Quantum energy of scalar vibrations on a three-dimensional net with coordination 2, 4 and 5 at T = 1/2

The infinite net has sites A, B, C and D in each cell (r₁,r₂,r₃). The bonds are A–B, A–B(−1,0,0), A–B(0,1,0), A–D, A–D(0,0,−1), B–C, B–D, C–D and their translates, where a bare letter means cell 0. Each site has one displacement u, with mass 1 on A, B, D and 4 on C. Bonds have energy ½κ(u − u′)², with κ = 1 on every bond. With ħ and Boltzmann's constant 1, bound W, the excess of the quantum over the classical mean energy per mode.

Bounds are rounded outwards (lower ones down, upper ones up), and the gaps between them come from the printed numbers. The factor by which the site weights grow is rounded up to a multiple of 1/2.

W is the mean of g = T(y coth y − 1), y = √x, over the eigenvalues x = ω² of D, the matrix of force constants with each row divided by the mass of its site. As a sum of 2Tx/(x + ν²) over Matsubara frequencies ν, g(x) has derivatives of alternating sign. The absolute entries of D map the site weights (3, 3, 1, 2) to (28, 27, 7/4, 18), at most 19/2 times as much, so x ≤ 19/2.

Site A has five springs to mass 1, so Dᵢᵢ = 5 and (D²)ᵢᵢ = 5² + 5×1 = 30.
Site B has one spring to mass 4 and four springs to mass 1, so Dᵢᵢ = 5 and (D²)ᵢᵢ = 5² + 1/4 + 4×1 = 117/4.
Site C has two springs to mass 1, so Dᵢᵢ = 1/2 and (D²)ᵢᵢ = (1/2)² + 2×1/4 = 3/4.
Site D has one spring to mass 4 and three springs to mass 1, so Dᵢᵢ = 4 and (D²)ᵢᵢ = 4² + 1/4 + 3×1 = 77/4.

For k = 0, 1, …, the moments mₖ = ⟨xᵏ⟩ begin 1, 29/8, 317/16, 3881/32, 50409/64, 680249/128, 9430913/256, 133413001/512. The means of (19/2 − x)xᵏ begin 47/8, 117/8, 1071/16, 11665/32, 138761/64, 1746909/128.

A Gauss, Radau or Lobatto rule replaces the spectrum by a few weighted nodes with the same moments up to order K, fixing none, one or both ends of x's range as nodes. The others are the roots of a polynomial that is orthogonal under the weight which vanishes at those ends. The rule integrates a Hermite interpolant of g, whose remainder has one sign, so rules with a node at 0 give lower bounds and the others upper bounds.
K = 1: Lobatto gives (47/76) g(0) + (29/76) g(19/2), so W ≥ 0.399.
   Gauss gives g(29/8), so W ≤ 0.496.
K = 2: Radau gives (427/1268) g(0) + (841/1268) g(317/58), so W ≥ 0.458.
   Radau gives 0.8380 g(117/47) + (427/2636) g(19/2) ≈ 0.301 + 0.170, so W ≤ 0.471.
K = 3: Lobatto gives 0.2821 g(0) + 0.64906 g(119/26) + (335/4864) g(19/2) ≈ 0 + 0.38928 + 0.07215, so W ≥ 0.4614.
   Gauss, from the roots of 854x² − 6331x + 6030, gives 0.51580 g(1.1224) + 0.4842 g(6.291) ≈ 0.0900 + 0.3732, so W ≤ 0.4632.
K = 4: Radau, from the roots of 12060x² − 115792x + 229373, gives 0.2117 g(0) + 0.433801 g(2.79391) + 0.354466 g(6.80741) ≈ 0 + 0.172205 + 0.290223, so W ≥ 0.46242.
   Radau, from the roots of 45918x² − 297641x + 217764, gives 0.445455 g(0.840659) + 0.522891 g(5.64135) + 0.031654 g(19/2) ≈ 0.059173 + 0.370363 + 0.033161, so W ≤ 0.46270.
K = 5: Lobatto, from the roots of 435528x² − 3741822x + 6270403, gives 0.1892 g(0) + 0.38199145 g(2.2817650) + 0.41398627 g(6.3096964) + 0.01486922 g(19/2) ≈ 0 + 0.12708268 + 0.31984232 + 0.01557698, so W ≥ 0.462501.
   Gauss, from the roots of 388526x³ − 4532951x² + 13339350x − 5666971, gives 0.34512 g(0.50905) + 0.39239 g(4.0068) + 0.262485 g(7.15125) ≈ 0.028333 + 0.211132 + 0.223078, so W ≤ 0.462543.

Gaps are relative to the last row's midpoint, W ≈ 0.463.
K | W ≥ | W ≤ | gap/W
6 | 0.4625268 | 0.4625327 | 0.0013%
7 | 0.46252863 | 0.46252956 | 0.00020%
8 | 0.46252929 | 0.46252940 | 2.4×10⁻⁵%
These rules and 16 exact moments took 0.1 s. The Wigner–Kirkwood series begins 29/48 − 317/1440 + 3881/30240 − 1867/22400 ≈ 0.4290. At K = 8, knowing only x ≤ 19 gives W ≤ 0.46252946, and having no ceiling W ≤ 0.46252956, which multiply the gap by 1.5 and 2.5.

Taking diagonal elements on A alone, with moments 1, 5, 30, 196, 5355/4, 75095/8, …, bounds its kinetic energy per coordinate: 0.562073455 ≤ ⟨p²/2m⟩ ≤ 0.562073496, where classically it is 1/4.